Building a superpotential for a sum of two powers, one function at a time

In the continuum in three dimensions, H = −∇² + V(r) (ħ = 1, mass ½), with V(r) = √r − 4/r. Bound the lowest level E with ℓ = 0 and with ℓ = 1 by factorizing H. Errors are relative to the kinetic energy.

Bounds are rounded outwards (lower ones down, upper ones up). Errors come from the printed numbers, unless stated otherwise.

For ℓ = 0 and any φ(r), let A = d/dr − 1/r + φ. On reduced radial functions H = A†A + L, where L = V + φ′ + 2φ/r − φ², so E ≥ inf L (Barta), as A†A ≥ 0. If the solution of Au = 0 has a finite norm and energy, it gives the upper bound ⟨L⟩. Maximizing inf L is a convex problem. Of 28 candidate terms, each step adds the one that does best and can be rounded and proved in interval arithmetic, with near ties going to the shorter formula. A few of the others, picked by rank, are compared with it, using unrounded and uncertified optima. The tables give each step's bounds, L at a few radii, and the time to round and prove the lower bound. Errors are measured from the middle of the node count's interval.

1. Alone, a constant leaves an error of 2.9%. Using 1/(2 + r) instead would make it 8.1 times as large, and using e^(−0.5r) instead would make it 9.7 times as large. With φ = 2.1, L = 0.2/r − 4.41 + √r ≥ −3.31, tightest at r ≈ 0.54. Here u = r exp(−2.1r).
2. Adding e^(−0.5r) removes 97% of the error. That gain would be 99.6% as large with 1/(2 + r), 92% with r e^(−0.25r²) and under 1% with 1/r. With φ = 2.31 − 0.2985e^(−0.5r), L = 0.62/r − 5.3361 + √r − 0.597e^(−0.5r)/r + 1.52832e^(−0.5r) − 0.08910225e^(−r) ≥ −3.1852, tightest at r ≈ 0.30 and 1.3. Here u = r exp(−2.31r − 0.597e^(−0.5r)).
3. Adding r/√(4 + r²) removes 72% of the error. That gain would be 95% as large with e^(−5r), 69% with r e^(−2r) and under 1% with 1/r. With φ = 37/14 − 0.6377e^(−0.5r) − 0.2858r/√(4 + r²), L = 9/(7r) − 1369/196 + √r − 0.8574/√(4 + r²) + 52873r/(35000√(4 + r²)) − 1.2754e^(−0.5r)/r + 3.68955e^(−0.5r) − 0.08168164r²/(4 + r²) − 0.36450932r e^(−0.5r)/√(4 + r²) + 0.2858r²/(4 + r²)^(3/2) − 0.40666129e^(−r) ≥ −3.1821, tightest at r ≈ 0.20 and 0.84.
4. Adding r e^(−5r) removes 48% of the error. That gain would be 94% as large with r/√(0.04 + r²). With φ = 2.64 − 0.6362e^(−0.5r) − 0.2818r/√(4 + r²) + 0.0141r e^(−5r), φ′ = 0.3181e^(−0.5r) − 1.1272/(4 + r²)^(3/2) + 0.0141(1 − 5r)e^(−5r) and L ≥ −3.18152, tightest at r ≈ 0.28 and 0.67.
5. Adding 1/(0.2 + r) removes 87% of the error. That gain would be 98% as large with r/(1 + r²). With φ = 2.59 − 0.58431e^(−0.5r) − 0.23877r/√(4 + r²) + 0.0213r e^(−5r) − 0.000925/(0.2 + r), φ′ = 0.292155e^(−0.5r) − 0.95508/(4 + r²)^(3/2) + 0.0213(1 − 5r)e^(−5r) + 0.023125/(1 + 5r)² and L ≥ −3.180981, tightest at r ≈ 0.39, 0.83 and 1.5.

A validated node count gives −3.18089925 < E < −3.18089924, with a kinetic energy near 4.39.
step | lower | error | upper | error | L(0.08) | L(0.32) | L(0.63) | L(1.1) | L(2) | time
1 | −3.31 | 2.9% | −3.1791 | 0.041% | −1.63 | −3.22 | −3.30 | −3.18 | −2.90 | 6 ms
2 | −3.1852 | 0.098% | −3.1808951 | 0.000094% | −3.0870 | −3.1850 | −3.1819 | −3.1847 | −3.1715 | 30 ms
3 | −3.1821 | 0.027% | −3.18089902 | 5.1×10⁻⁶% | −3.1602 | −3.1810 | −3.1816 | −3.1815 | −3.1800 | 80 ms
4 | −3.18152 | 0.014% | −3.18089912 | 2.8×10⁻⁶% | −3.1637 | −3.18148 | −3.18151 | −3.18089 | −3.18139 | 0.1 s
5 | −3.180981 | 0.0019% | −3.18089913 | 2.6×10⁻⁶% | −3.180648 | −3.180965 | −3.180968 | −3.180956 | −3.180055 | 0.2 s

Refitting without one term multiplies the final unrounded error by 160 (a constant), 34 (e^(−0.5r)), 17 (r/√(4 + r²)), 14 (r e^(−5r)) and 7.5 (1/(0.2 + r)). At step 4 the dual optimum (uncertified), the lowest-energy distribution that these terms can't rule out, puts probabilities 0.336, 0.528 and 0.136 at r ≈ 0.263, 0.703 and 1.99. Its ⟨r⟩ ≈ 0.730 and ⟨V⟩ ≈ −7.58 compare with the true 0.708 and −7.57.

For ℓ = 1, L = V + φ′ + 4φ/r − φ².

1. Alone, a constant leaves an error of 7.1%. Using 1/(5 + r) instead would make it 2.8 times as large, and using e^(−0.2r) instead would make it 3.3 times as large. With φ = 1.25, L = 1/r − 1.5625 + √r ≥ 0.32, tightest at r ≈ 1.6. Here u = r² exp(−1.25r).
2. Adding 1/(5 + r) removes 98% of the error. That gain would be 99.8% as large with e^(−0.2r). With φ = 1.93 − 4.579/(5 + r), L = 3.72/r − 3.7249 + √r − 18.316/(r(5 + r)) + 17.67494/(5 + r) − 16.388241/(5 + r)² ≥ 0.4315, tightest at r ≈ 2.1. Here u = r² (5 + r)^(4.579) exp(−1.93r).
3. Adding r e^(−0.2r) removes 77% of the error. That gain would be 76% as large with e^(−0.5r). With φ = 2.22 − 6/(5 + r) − 0.06305r e^(−0.2r), L = 4.88/r − 4.9284 + √r − 0.31525e^(−0.2r) + 0.292552r e^(−0.2r) − 24/(r(5 + r)) + 26.64/(5 + r) − 0.0039753025r²e^(−0.4r) − 0.7566r e^(−0.2r)/(5 + r) − 30/(5 + r)² ≥ 0.43366, tightest at r ≈ 1.1 and 2.7.

A validated node count gives 0.43431006 < E < 0.43431007, with a kinetic energy near 1.60.
step | lower | error | upper | error | L(0.4) | L(1.1) | L(1.8) | L(2.8) | L(5) | time
1 | 0.32 | 7.1% | 0.4419 | 0.47% | 1.57 | 0.40 | 0.33 | 0.47 | 0.87 | 6 ms
2 | 0.4315 | 0.18% | 0.434344 | 0.0021% | 0.4391 | 0.4332 | 0.4318 | 0.4350 | 0.4925 | 30 ms
3 | 0.43366 | 0.041% | 0.43431107 | 0.000063% | 0.4622 | 0.43367 | 0.43388 | 0.43368 | 0.43719 | 60 ms

At step 3 the dual optimum (uncertified), the lowest-energy distribution that these terms can't rule out, puts probabilities 0.4767 and 0.5233 at r ≈ 1.087 and 2.702. Its ⟨r⟩ ≈ 1.93 and ⟨V⟩ ≈ −1.17 compare with the true 1.93 and −1.17.

These factorizations alone put the excitation energy between 3.61455 and 3.61530.